A one-dimensional complex A₃BC with contact forces

The real line holds three bosons A of mass 5 and charge −1, one particle B of mass 3 and charge −1 and one particle C of mass 5 and charge 4. H = Σpᵢ²/2mᵢ + Σgᵢⱼδ(xᵢ − xⱼ) over ten pairs (ħ = 1), with the charges' products g(AA) = 1, g(AB) = 1, g(AC) = −4 and g(BC) = −4. Is A₃BC stable, and where is the bottom E of its spectrum?

Decimal bounds are rounded outwards (lower ones down, upper ones up). Percentages come from the printed bounds.

A pair of reduced mass μ has the cusp exp(−κ|x|), with κ = −μg: κ(AA) = −1 × 5/2 = −5/2, κ(AB) = −1 × 15/8 = −15/8, κ(AC) = 4 × 5/2 = 10 and κ(BC) = 4 × 15/8 = 15/2. So AC is bound at −½ × 10 × 4 = −20 and BC is bound at −½ × 15/2 × 4 = −15.

Hall–Post: the internal kinetic energy is the sum of the pairs' relative ones with weights (mᵢ + mⱼ)/23, and each weight divides that pair's energy. Dropping the AA and AB repulsion leaves E ≥ −3 × 20/(10/23) − 15/(8/23) = −1449/8 = −181.1250.

Barta: E is at least the least Hψ/ψ of any positive ψ. The product ψ of the ten cusps cancels every δ, and decays in each gap at the rate a = Σκ of the pairs spanning it. With vᵢ = −∂ᵢ ln ψ/mᵢ, the ten orderings up to reflection have
ordering | a | v | Hψ/ψ = −Σ½mv² | probability, rounded to sum to 1
AAABC | 25/8, 45/4, 195/8, 75/2 | −5/8, −13/8, −21/8, −35/8, 15/2 | −12425/64 | 0.0056
AAACB | 25/8, 45/4, 195/8, 15/8 | −5/8, −13/8, −21/8, 9/2, 5/8 | −4865/64 | 0.1123
AABAC | 25/8, 45/4, 165/8, 75/2 | −5/8, −13/8, −25/8, −27/8, 15/2 | −12245/64 | 0.0066
AABCA | 25/8, 45/4, 165/8, 25/8 | −5/8, −13/8, −25/8, 7/2, 5/8 | −3445/64 | 0.0796
AACAB | 25/8, 45/4, 35/4, 15/8 | −5/8, −13/8, 1/2, 11/8, 5/8 | −865/64 | 0.3127
AACBA | 25/8, 45/4, 35/4, 25/8 | −5/8, −13/8, 1/2, 15/8, 5/8 | −925/64 | 0.1876
ABAAC | 25/8, 35/4, 165/8, 75/2 | −5/8, −15/8, −19/8, −27/8, 15/2 | −12125/64 | 0.0085
ABACA | 25/8, 35/4, 165/8, 25/8 | −5/8, −15/8, −19/8, 7/2, 5/8 | −3325/64 | 0.1023
ACAAB | 25/8, 165/8, 35/4, 15/8 | −5/8, −7/2, 19/8, 11/8, 5/8 | −3265/64 | 0.1706
BAAAC | 15/8, 35/4, 165/8, 75/2 | −5/8, −11/8, −19/8, −27/8, 15/2 | −12065/64 | 0.0142
The least value, in AAABC, proves E ≥ −12425/64 ≥ −194.1407. The probabilities go as 1/Πa, and averaging with their unrounded values gives E ≤ −443707/10976 ≤ −40.4252.

The v need not be a gradient. Squaring ∂ᵢ + mᵢvᵢ proves E ≥ −max Σ½mv² whenever the separation speeds of two neighbours, before and after their exchange, add up to at least −2g: −2 for AA, −2 for AB, 8 for AC and 8 for BC. The optimum rounds to this, with v reversed and negated in mirror images.
ordering | v | Σ½mv²
AAABC | 0, −0.43, −1.43, −3.49, 3.95 | 62.8509
AAACB | −0.63, −1.63, −2.63, 2.85, 3.41 | 62.67515
AABAC | 0, −0.61, −2.23, −2.17, 4.13 | 62.8041
AABCA | −0.85, −1.85, −3.6, 1.57, 3.27 | 62.697
AACAB | −1.96, −2.96, 0.5, 3.02, 2.31 | 62.93815
AACBA | −1.96, −2.96, 0.65, 3.48, 2.19 | 62.7201
ABAAC | 0.01, −0.93, −1.31, −2.31, 4.19 | 62.81835
ABACA | −1.01, −2.37, −2.62, 1.77, 3.27 | 62.7011
ACAAB | −3.27, −1.82, 2.72, 1.72, 1.08 | 62.65485
BAAAC | 0, −0.39, −1.39, −2.39, 4.16 | 62.75475
In AACAB, for instance, AA has 2 × (−1) = −2, AC has 3.46 + 4.54 = 8 with ACAAB, CA has 2.52 + 5.48 = 8 with AAACB and AB has −0.71 − 1.29 = −2 with AACBA. Hence E ≥ −62.93815.

For an upper bound, let the rate in a gap depend freely on the two groups that it separates: a = 8.5 for A–A₂BC, 5.1 for B–A₃C, 28.7 for C–A₃B, 17.3 for A₂–ABC, 14.5 for AB–A₂C, 22.6 for AC–A₂B and 24.4 for BC–A₃.
ordering | probability, rounded to sum to 1 | v | Σ½mv² | contacts Σga
AAABC | 0.0241 | −1.7, −1.76, −1.42, −43/30, 5.74 | 105.5 | 8.5 + 17.3 + 24.4 − 114.8 = −64.6
AAACB | 0.1355 | −1.7, −1.76, −1.42, 3.86, 1.7 | 61.59 | 8.5 + 17.3 − 97.6 − 20.4 = −92.2
AABAC | 0.0260 | −1.7, −1.76, −53/30, −1.22, 5.74 | 105.7 | 8.5 + 17.3 + 22.6 − 114.8 = −66.4
AABCA | 0.0877 | −1.7, −1.76, −53/30, 2.82, 1.7 | 46.76 | 8.5 + 17.3 − 90.4 − 34 = −98.6
AACAB | 0.2280 | −1.7, −1.76, 0.56, 1.88, 1.7 | 28.92 | 8.5 − 69.2 − 58 + 5.1 = −113.6
AACBA | 0.1368 | −1.7, −1.76, 0.56, 2, 1.7 | 28.98 | 8.5 − 69.2 − 58 + 8.5 = −110.2
ABAAC | 0.0310 | −1.7, −2, −1.62, −1.22, 5.74 | 105.9 | 8.5 + 14.5 + 22.6 − 114.8 = −69.2
ABACA | 0.1047 | −1.7, −2, −1.62, 2.82, 1.7 | 46.89 | 8.5 + 14.5 − 90.4 − 34 = −101.4
ACAAB | 0.1745 | −1.7, −2.82, 1.62, 1.88, 1.7 | 46.84 | −34 − 90.4 + 14.5 + 5.1 = −104.8
BAAAC | 0.0517 | −1.7, −1.88, −1.62, −1.22, 5.74 | 105.8 | 5.1 + 14.5 + 22.6 − 114.8 = −72.6
The unrounded entries give E ≤ −50.0730, and sums of 3, 8 and 24 such functions, with identical particles told apart and then symmetrized, give −51.9677, −53.0109 and −53.4239 (2.5 s).

Against E ≤ −53.4239, relative gaps are 239% for Hall–Post, 263% for Barta and 17% for the unrounded v, whose bound is −62.7585 (20 ms). Dropping the AA repulsion lowers that to −74.589. Dropping the AB repulsion lowers that to −72.298.

The same bound on the fragments gives thresholds of at least −54.5919 for B + A₃C, at least −48.9540 for A + A₂BC, at least −38.4753 for AB + A₂C, at least −32.9780 for A₂ + ABC, −20 for AC + A₂B, −15 for BC + A₃ and 0 for C + A₃B. The upper bound is not below the value for B + A₃C, so stability is left open.